Sturmian bounds for H₅⁴⁺ as a piece of the body-centred cubic lattice

Nuclei 1–5, each of charge 1, are fixed at (0,1,0), (1,0,1), (2,1,0), (2,3,2) and (3,2,1), in units of 1.5/√3. An electron in ℝ³, at distances r₁, …, r₅ from them, has H = −½Δ − 1/r₁ − … − 1/r₅ in atomic units. We enclose its ground energy E.

Bounds are rounded outwards (lower ones down, upper ones up), and the ratios Mv/v up for E's lower bound and down for its upper one. Gaps and percentages of −E come from the printed bounds.

The point group is C₁, and no two sites are equivalent. The table gives the distances Rᵢⱼ, the potential of the other charges Zⱼ, and ⟨H⟩ (rounded up) in each nucleus's own 1s orbital. Distances, overlaps and matrices are shown rounded, but used unrounded.
site | to 1 | to 2 | to 3 | to 4 | to 5 | Σ Zⱼ/Rᵢⱼ | 1s energy
1 | 0 | 1.5 | 1.73 | 3 | 2.87 | 1.93 | −2.28
2 | 1.5 | 0 | 1.5 | 2.87 | 2.45 | 2.09 | −2.40
3 | 1.73 | 1.5 | 0 | 2.45 | 1.5 | 2.32 | −2.59
4 | 3 | 2.87 | 2.45 | 0 | 1.5 | 1.76 | −2.15
5 | 2.87 | 2.45 | 1.5 | 1.5 | 0 | 2.09 | −2.40
Site 3 gives E ≤ −2.59, and merging all 5 units of charge gives E ≥ −12.5.

In the inner product of −½Δ + k²/2, k/rᵢ = Σₙ Pᵢₙ/n, where Pᵢₙ projects on the n² Sturmians of shell n about site i (hydrogen orbitals, all with exponent k). So H ≥ −k²/2 exactly when K = Σ ZᵢPᵢₙ/n is at most k (Birman–Schwinger). Past shell N, replacing 1/n by 1/(N+1) raises K and gives a lower bound on E, while replacing it by 0 gives an upper bound. As Σₙ Pᵢₙ = 1, either leaves a finite matrix.

For N = 1, K ≤ 2.5 + ½Σ ZᵢPᵢ₁, and that sum's nonzero eigenvalues are those of Mᵢⱼ = S(Rᵢⱼ)Zⱼ, with the overlap S(R) = (1+kR)e^(−kR). For a positive v, the top one lies between the least and greatest (Mv)ᵢ/vᵢ (Collatz–Wielandt). At k = 3.1, S(1.5) = 0.054, S(1.73) = 0.030, S(2.45) = 0.0043, S(2.87) = 0.0013 and S(3) = 0.00094. Here are M and a v:
M | 1 | 2 | 3 | 4 | 5 | v | Mv/v
1 | 1 | 0.054 | 0.030 | 0.001 | 0.001 | 1 | 1.086
2 | 0.054 | 1 | 0.054 | 0.001 | 0.004 | 1 | 1.114
3 | 0.030 | 0.054 | 1 | 0.004 | 0.054 | 1 | 1.143
4 | 0.001 | 0.001 | 0.004 | 1 | 0.054 | 1 | 1.061
5 | 0.001 | 0.004 | 0.054 | 0.054 | 1 | 1 | 1.114
So K ≤ 2.5 + 1.143/2 ≤ 3.1, and E ≥ −4.805.
For the upper bound, K ≥ Σ ZᵢPᵢ₁. At k = 1.65, S(1.5) = 0.292, S(1.73) = 0.221, S(2.45) = 0.089, S(2.87) = 0.050 and S(3) = 0.042. Here are M and a v:
M | 1 | 2 | 3 | 4 | 5 | v | Mv/v
1 | 1 | 0.292 | 0.221 | 0.042 | 0.050 | 4 | 1.651
2 | 0.292 | 1 | 0.292 | 0.050 | 0.089 | 4 | 1.784
3 | 0.221 | 0.292 | 1 | 0.089 | 0.292 | 5 | 1.698
4 | 0.042 | 0.050 | 0.089 | 1 | 0.292 | 3 | 1.660
5 | 0.050 | 0.089 | 0.292 | 0.292 | 1 | 4 | 1.723
So K reaches 1.651 ≥ 1.65, and E ≤ −1.36125.

More shells, with k tuned, give these bounds in interval arithmetic.
N | functions | tail 5/(N+1) | lower | upper | gap/(−E) | time
1 | 5 | 5/2 | −4.68 | −1.41 | 111% | 20 ms
2 | 25 | 5/3 | −3.30 | −2.12 | 40% | 20 ms
3 | 70 | 5/4 | −3.04 | −2.63 | 14% | 20 ms
4 | 150 | 1 | −2.98 | −2.84 | 4.8% | 40 ms
6 | 455 | 5/7 | −2.953 | −2.925 | 0.95% | 0.2 s
8 | 1020 | 5/9 | −2.948 | −2.935 | 0.44% | 0.8 s
10 | 1925 | 5/11 | −2.9454 | −2.9388 | 0.22% | 3.6 s
From N = 6 to 10 the gap falls like N^−2.8. The upper bound passes site 3's −2.59 by N = 3. An uncertified Ritz calculation in 251 Gaussians gives −2.9429.

A cut only misprices the weight beyond it. Here, uncertified, are the N = 10 trial state's weights ⟨Pᵢₙ⟩ in percent, the Gaussians' ⟨1/rᵢ⟩ = −∂E/∂Zᵢ, and the same derivative of the N = 2 lower bound.
site | n=1 | 2 | 3 | 4 | 5 | 6 | n>6 | ⟨1/rᵢ⟩ | at N=2
1 | 13.3 | 28.1 | 33.7 | 16.4 | 4.3 | 1.7 | 2.5 | 0.680 | 0.964
2 | 22.5 | 34.8 | 28.2 | 9.3 | 2.6 | 0.9 | 1.7 | 0.810 | 1.10
3 | 41.4 | 38.2 | 15.3 | 3.0 | 1.0 | 0.3 | 0.8 | 1.03 | 1.25
4 | 4.7 | 14.0 | 28.3 | 29.7 | 14.9 | 3.8 | 4.6 | 0.503 | 0.753
5 | 17.3 | 28.0 | 29.5 | 16.8 | 4.9 | 1.4 | 2.1 | 0.722 | 0.946
So ⟨−½Δ⟩ ≈ −2.943 + 0.680 + 0.810 + 1.03 + 0.503 + 0.722 ≈ 0.80. Cutting only some sites from 6 shells to 2 drops the lower bound from −2.953 to −3.068 for {4} (3.9% of −E), −3.009 for {1} (1.9%), −3.008 for {5} (1.9%), −2.987 for {2} (1.2%) and −2.966 for {3} (0.44%).

Multiplying every length by t, at N = 6, with the nuclear repulsion U ≥ 5.090/t:
t | E | gap/(−E) | E + U at least
0.25 | [−7.006, −6.994] | 0.17% | 13.3
0.5 | [−4.734, −4.718] | 0.34% | 5.44
0.75 | [−3.619, −3.598] | 0.58% | 3.16
1 | [−2.953, −2.925] | 0.96% | 2.13
1.25 | [−2.510, −2.474] | 1.5% | 1.56
1.5 | [−2.195, −2.148] | 2.2% | 1.19
2 | [−1.783, −1.699] | 4.9% | 0.762
E rises with t (Lieb–Simon), so each row's lower bound holds out to the next, starting from −12.5 at t = 0. That keeps E + U above hydrogen's −0.5 for all t ≤ 2.